Driven two-mode Jaynes–Cummings model: second level of a sector

A doublet (σz = ±1, σ₊ = σ₋† = |↑⟩⟨↓|) couples to untruncated oscillators a and b. In units of a's quantum,
H = a†a + b†b + 2.5σz + 0.1(abσ₊ + a†b†σ₋) + 0.25(σ₊ + σ₋).
Enclose the second-lowest eigenvalue E among the states that H connects to |1,0,↓⟩ (one quantum in a, none in b).

Bounds are rounded outwards (lower ones down, upper ones up). Gaps and percentage errors come from the printed numbers.

abσ₊ annihilates |1,0,↓⟩, and σ₊ and a†b†σ₋ alternately generate |1,0,↓⟩, |1,0,↑⟩, |2,1,↓⟩, |2,1,↑⟩, |3,2,↓⟩, …. In this chain d(n) = ⟨n|H|n⟩ and β(n) = ⟨n−1|H|n⟩², counting sites from 0.
|j+1,j,↓⟩: d(2j) = (j+1) + j − 2.5 = 2j − 1.5, β(2j) = 0.01j(j+1).
|j+1,j,↑⟩: d(2j+1) = (j+1) + j + 2.5 = 2j + 3.5, β(2j+1) = 0.0625.
Thus d = −1.5, 3.5, 0.5, 5.5, 2.5, 7.5, 4.5, 9.5, … and β = 0, 0.0625, 0.02, 0.0625, 0.06, 0.0625, 0.12, 0.0625, ….

For any weight q > 0, a link can lower the energy by at most qψ(n)² + (β/q)ψ(n−1)², by a completed square. So H ≥ diag R, with R(n) = d(n) − q(n) − β(n+1)/q(n+1) and q(0) = 0. For the tail, q(2j) = 0.625(j+1) and q(2j+1) = 2.5 give, for n ≥ 1,
R(2j) = 2j − 1.5 − 0.625(j+1) − 0.025 = 1.375j − 2.15,
R(2j+1) = 2j + 3.5 − 2.5 − 0.016(j+1) = 1.984j + 0.984.
Beyond site 4, R(n) ≥ R(6) = 1.975 ≥ x = 0.48, so there the pivots of H − x, eliminated inwards by p(n) = d(n) − x − β(n+1)/p(n+1), are at least q(n). From q(5) = 2.5, rounding down:
p(4): 2.02 − 0.0625/2.5 → 1.995
p(3): 5.02 − 0.06/1.995 → 4.989
p(2): 0.02 − 0.0625/4.989 → 0.007
p(1): 3.02 − 0.02/0.007 → 0.162
p(0): −1.98 − 0.0625/0.162 → −2.366
With one negative pivot, Sylvester's law of inertia allows at most one level below x, so E ≥ 0.48.

Cutting the chain after site 4 can only raise each level (Ritz). At x = 0.482, rounding up:
p(4): 2.018 → 2.018
p(3): 5.018 − 0.06/2.018 → 4.989
p(2): 0.018 − 0.0625/4.989 → 0.006
p(1): 3.018 − 0.02/0.006 → −0.315
p(0): −1.982 + 0.0625/0.315 → −1.783
Two are negative, so E < 0.482.

Likewise, with more digits and enough sites to converge, for levels 1 to 3:
level | uncoupled | lower | upper
1 | −1.5 | −1.5125 | −1.5124
2 | 0.5 | 0.4809 | 0.4810
3 | 2.5 | 2.4678 | 2.4679
Levels 2 and 3 stay at least 1.98 apart.

Levels 1 to 3 have the mean spacing D ≈ 1.99. Each row is a separate certificate, whose pivots keep more digits than the worked ones.
last site kept | lower (pivots) | upper (chain cut there) | gap/D | time
1 | −0.78 (tail) | 3.52 | 2.2 | 3 ms
2 | 0.468 | 0.494 | 0.013 | 2 ms
3 | 0.480911 | 0.480992 | 4.1e-5 | 3 ms
4 | 0.48091641 | 0.48091735 | 4.7e-7 | 3 ms
5 | 0.4809170126 | 0.4809170150 | 1.2e-9 | 3 ms
(tail): set by the least R further out.

The uncertified eigenvector's largest weight is 99.5% on |2,1,↓⟩, with ⟨a†a⟩ ≈ 2.00, ⟨b†b⟩ ≈ 0.998 and ⟨σz⟩ ≈ −0.991. Second-order perturbation theory about site 2 gives 0.5 − 0.02/3 − 0.0625/5 ≈ 0.480833, which is too low by 0.0042% of D.